Moment hierarchy for the transverse-field Ising ferromagnet on the body-centred cubic lattice, h = 8

Spins 1/2 with Pauli matrices X, Y, Z sit on the infinite body-centred cubic lattice. Its 3D cell has one site (A), and A(1,0,0) is A shifted by (1,0,0) cells. Each cell's four bonds are equivalent, with J = −1: A–A(1,0,0), A–A(0,1,0), A–A(0,0,1), A–A(1,1,1).
H = Σ J ZᵢZⱼ − h Σ Xᵢ counts each bond once, with h = 8. Bound the ground-state energy per site, e.

Bounds and proved ranges are rounded outwards (lower ends down, upper ends up). Gaps and percentages come from the printed numbers.

Let z be the mean of ⟨ZZ⟩ over the bonds and x that of ⟨X⟩ over the sites. Then e = −4z − 8x. A site's X term anticommutes with its half of its bonds, of norm 4. Their squares add, so e ≥ −√(8² + 4²) ≥ −8.9443.

Any state bounds e from above. These repeat a unit along the given cell vectors, perhaps with commuting or disjoint gates on top, so that interval arithmetic can evaluate them on the infinite lattice.
optimized unit | repeated by | e ≤
one unentangled spin | (1,0,0) (0,1,0) (0,0,1) | −8 + 10⁻⁶
one spin with 4 commuting gates exp(−iθSᶻSᶻ), one a bond, in local axes | (1,0,0) (0,1,0) (0,0,1) | −8.1224
one 16-site cluster | (2,2,2) (2,−1,0) (1,2,−1) | −8.0645
one 16-site cluster joined by four 4-site gates | (2,2,2) (2,−1,0) (1,2,−1) | −8.0938

The matrix ⟨P†Q⟩ over any list of operators is positive semidefinite in every state. A ground state averaged over symmetries keeps its energy, so entries can be equated under translations and 48 point operations, and many vanish or coincide by spin symmetries and time reversal. Optimizing over the remaining entries, or moments, is a semidefinite program, whose dual certificate is verified in interval arithmetic. The list is centred on A, with 1 included, and reach is the sum of an operator's sites' distances from the centre, in bonds. For example, with A, A(1,0,0), A(−1,0,0), A(0,1,0) as sites 0 to 3, the matrix's real part includes
P \ Q | Z₀ | Z₁ | Z₂ | Z₃ | iY₀
Z₀ | 1 | z | z | z | x
Z₁ | z | 1 | ⟨Z₁Z₂⟩ | ⟨Z₁Z₃⟩ | 0
Z₂ | z | ⟨Z₁Z₂⟩ | 1 | ⟨Z₂Z₃⟩ | 0
Z₃ | z | ⟨Z₁Z₃⟩ | ⟨Z₂Z₃⟩ | 1 | 0
iY₀ | x | 0 | 0 | 0 | 1

rung | operators added (how many) | moments | e ≥ | relative gap to −8.1224 | uncertified z, x | seconds
1 | X, Y, Z to reach 1 (27); H's own bond strings to reach 1 (8) | 16 | −8.2479 | 1.5% | 0.19, 0.94 | <0.1
2 | X, Y, Z to reach 3 (273); H's own bond strings to reach 3 (64) | 150 | −8.1425 | 0.25% | 0.09, 0.97 | 0.5
3 | other Pauli strings on bonds to reach 1 (64) | 282 | −8.1397 | 0.21% | 0.08, 0.98 | 0.8
4 | X, Y, Z to reach 4 (567) | 468 | −8.1381 | 0.19% | 0.08, 0.98 | 5

Starting from rung 3's −8.1397, each group of operators is either dropped or extended by one shell, and the extensions' gains were used to choose rung 4:
operators | e ≥ if dropped | next reach (how many) | moments | e ≥ if extended
X, Y, Z | −8.2320 | 4 (567) | 468 | −8.1381
H's own bond strings | −8.1397 | 5 (216) | 423 | −8.1397
other Pauli strings on bonds | −8.1425 | 3 (512) | 776 | −8.1389
products of spins two steps apart | absent | 2 (486) | 1278 | −8.1390
Dropping X, Y, Z costs most, 0.0923 or 534% of that rung's gap. Of the extensions that were run, that of X, Y, Z gains most, 0.0016 or 9.2% of that rung's gap.

Rung 4 raises the −8.9443 found by hand to −8.1381, with a separate certificate that isn't printed. So −8.1381 ≤ e ≤ −8.1224, which is 0.1224 to 0.1381 below the unentangled state's −8. Quantum Monte Carlo on 1000 sites at temperature 1/10 gives an uncertified −8.1316 ± 0.0030. Minimizing and maximizing a mean under rung 3 and e ≤ −8.1224 bounds it too.
symmetry-averaged mean | rung 4, uncertified | best trial state | proved range
z | 0.080 | 0.060 | 0.048 to 0.146
x | 0.977 | 0.985 | 0.942 to 0.991
ZZ on A–A(1,1,0) (2 steps) | 0.036 | not run | 0.000 to 0.109
ZZ on A–A(1,−1,0) (2 steps) | 0.023 | not run | −0.004 to 0.095
ZZ on A–A(2,1,0) (3 steps) | 0.014 | not run | −0.010 to 0.089
ZZ on A–A(2,−1,0) (3 steps) | 0.009 | not run | −0.017 to 0.086
ZZ on A–A(2,2,0) (4 steps) | 0.011 | not run | not run

At other values of h, rung 3 and a state with commuting gates, its repeating unit and angles chosen afresh for each row, give these bounds, beside the rung's uncertified means:
h | e ≥ | e ≤ | relative gap | z | x | ZZ on A–A(1,1,0)
2 | −4.2521 | −4.2505 | 0.038% | 0.94 | 0.25 | 0.94
4 | −5.0197 | −5.0089 | 0.22% | 0.74 | 0.52 | 0.73
6 | −6.3238 | −6.2960 | 0.44% | 0.40 | 0.79 | 0.37
10 | −10.1059 | −10.0986 | 0.072% | 0.06 | 0.99 | 0.02
12 | −12.0865 | −12.0825 | 0.033% | 0.04 | 0.99 | 0.01
16 | −16.0638 | −16.0621 | 0.011% | 0.03 | 1.00 | 0.01